Casimir bounds for Fe₁₁Mn₄ as a 15-site fragment of the simple cubic lattice

Sites 1, 3, 13, 15 are Mn³⁺ (s = 2); sites 2, 4…12, 14 are Fe³⁺ (s = 5/2). H = Σ J Sᵢ·Sⱼ over 18 bonds (model values, cm⁻¹):
J = 12 on 1–3, 13–15
J = 10 on 2–3, 2–5, 3–4, 3–6, 4–7, 5–6, 6–7, 6–8, 8–10, 9–10, 9–12, 10–11, 10–13, 11–14, 12–13, 13–14
Bound E₀, the lowest of its 2.3×10¹¹ energies, by splitting H into solvable pieces.

Bounds are rounded outwards (lower ones down, upper ones up). Gaps, the slack and its shares come from the printed numbers.

If H is a sum of pieces, E₀ is at least the sum of their lowest eigenvalues. S(A) sums the spins on the sites A, so S(A)² = Σ s(s+1) + 2Σ Sᵢ·Sⱼ. Two such spins of sizes a and b, coupled to c (written a ⊗ b → c), have S(A)·S(B) = [c(c+1) − a(a+1) − b(b+1)]/2. Images are under the 8 symmetries generated by (9 11)(12 14), (2 4)(5 7) and (1 15)(2 12)(3 13)(4 14)(5 9)(6 10)(7 11).

Minimizing each bond, E₀ ≥ −2×12×2×(2 + 1) − 6×10×2×(5/2 + 1) − 10×10×(5/2)×(5/2 + 1) = −1439. That would need S₆·S(3,5,7,8) = −7 − 3×8.75 = −33.25, below its minimum −26.25.

A star is a site with some of its neighbours. A linear program shares the couplings among stars:
  10 S₃·S(1,2,4,6) ≥ −10×2×(19/2 + 1) = −210; likewise S₁₃·S(10,12,14,15)
  10 S₅·S(2,6) ≥ −10×(5/2)×(5 + 1) = −150; likewise S₇·S(4,6), S₉·S(10,12) and S₁₁·S(10,14)
  10 S₈·S(6,10) ≥ −10×(5/2)×(5 + 1) = −150
  2 S₁·S₃ ≥ −2×2×(2 + 1) = −12; likewise S₁₃·S₁₅
Pairs in several pieces get their full J: 10 + 2 = 12 on 1–3 (and pairs equivalent by symmetry). So E₀ ≥ −2×210 − 4×150 − 150 − 2×12 = −1194. Bicliques such as S(2,6)·S(3,5) gain nothing.

Any state's mean energy bounds E₀ from above. A collinear state with 3, 5, 7, 8, 9, 11, 13 down satisfies every bond and gives −10×62.5 − 6×50 − 2×48 = −1021. In a coupled state Sᵢ acts as gᵢS(A) (projection theorem), with g = 1 at first. Joining A to B adds the energy K times the product S(A)·S(B), where K = Σ J gᵢgⱼ over the bonds between them:
  Align S(1,2,4,6) to 19/2: g = 4/19 for s = 2 and 5/19 for s = 5/2.
  Align S(3,5,7) to 7: g = 2/7 for s = 2 and 5/14 for s = 5/2.
  Align S(9,11,13) to 7: g = 2/7 for s = 2 and 5/14 for s = 5/2.
  Align S(10,12,14,15) to 19/2: g = 4/19 for s = 2 and 5/19 for s = 5/2.
  S(9,11,13) with S(10,12,14,15), 7 ⊗ 19/2 → 5/2: product (8.75 − 56 − 99.75)/2 = −73.5, K = 4×10×(5/19)×(5/14) + 3×10×(5/19)×(2/7) + 12×(4/19)×(2/7) = 128/19, energy −9408/19; g scales by (56 − 73.5)/8.75 = −2 and 3.
  S(1,2,4,6) with S(3,5,7), 19/2 ⊗ 7 → 5/2: product (8.75 − 99.75 − 56)/2 = −73.5, K = 12×(4/19)×(2/7) + 3×10×(5/19)×(2/7) + 4×10×(5/19)×(5/14) = 128/19, energy −9408/19; g scales by (99.75 − 73.5)/8.75 = 3 and −2.
  S(1…7) with S(9…15), 5/2 ⊗ 5/2 → 5: product (30 − 8.75 − 8.75)/2 = 6.25, K = 0, energy 0; g scales by 1/2 and 1/2.
  S(1…7,9…15) with S₈, 5 ⊗ 5/2 → 5/2: product (8.75 − 30 − 8.75)/2 = −15, K = 2×10×(15/38) = 150/19, energy −2250/19.
So E₀ ≤ −2×9408/19 − 2250/19 = −21066/19, with S = 5/2.

method | certified E₀ | relative gap to −1140.2
18 bonds | ≥ −1439.0 | 26%
+ 53 stars | ≥ −1194.0 | 4.7%
+ 4 bicliques | ≥ −1194.0 | 4.7%
+ mixtures of S(A)², S(B)², S(A)·S(B) on pairs, ≤ 6 connected sites, stars or bicliques (0.6 s) | ≥ −1194.0 | 4.7%
SDP, ⟨O†O⟩ ≥ 0 for O linear in the spins (33 moments, <0.1 s) | ≥ −1453.8 | 28%
SDP, O quadratic (1217 moments, 2 s) | ≥ −1142.2 | 0.18%
collinear | ≤ −1021.0 | 10%
coupled | ≤ −1108.7 | 2.8%
matrix-product state (80 multiplets kept, S = 5/2, 5 s) | ≤ −1140.2 | 0

Uncertified ⟨Sᵢ·Sⱼ⟩, averaged over images, in the matrix-product state (coupled state in brackets): −4.64 (−4.42) on 1–3, −5.38 (−5.53) on 2–3, −7.59 (−6.91) on 2–5, −5.16 (−5.53) on 3–6, −6.78 (−6.91) on 5–6, −6.75 (−5.92) on 6–8. The last split's slack, −1140.2 + 1194 = 53.8, divides among its pieces by how far their means in that state (from unrounded correlations) exceed their minima:
piece | mean | minimum | share with images
10 S₅·S(2,6) | −143.75 | −150 | 46%
10 S₈·S(6,10) | −135 | −150 | 28%
10 S₃·S(1,2,4,6) | −205.8 | −210 | 16%
2 S₁·S₃ | −9.3 | −12 | 10%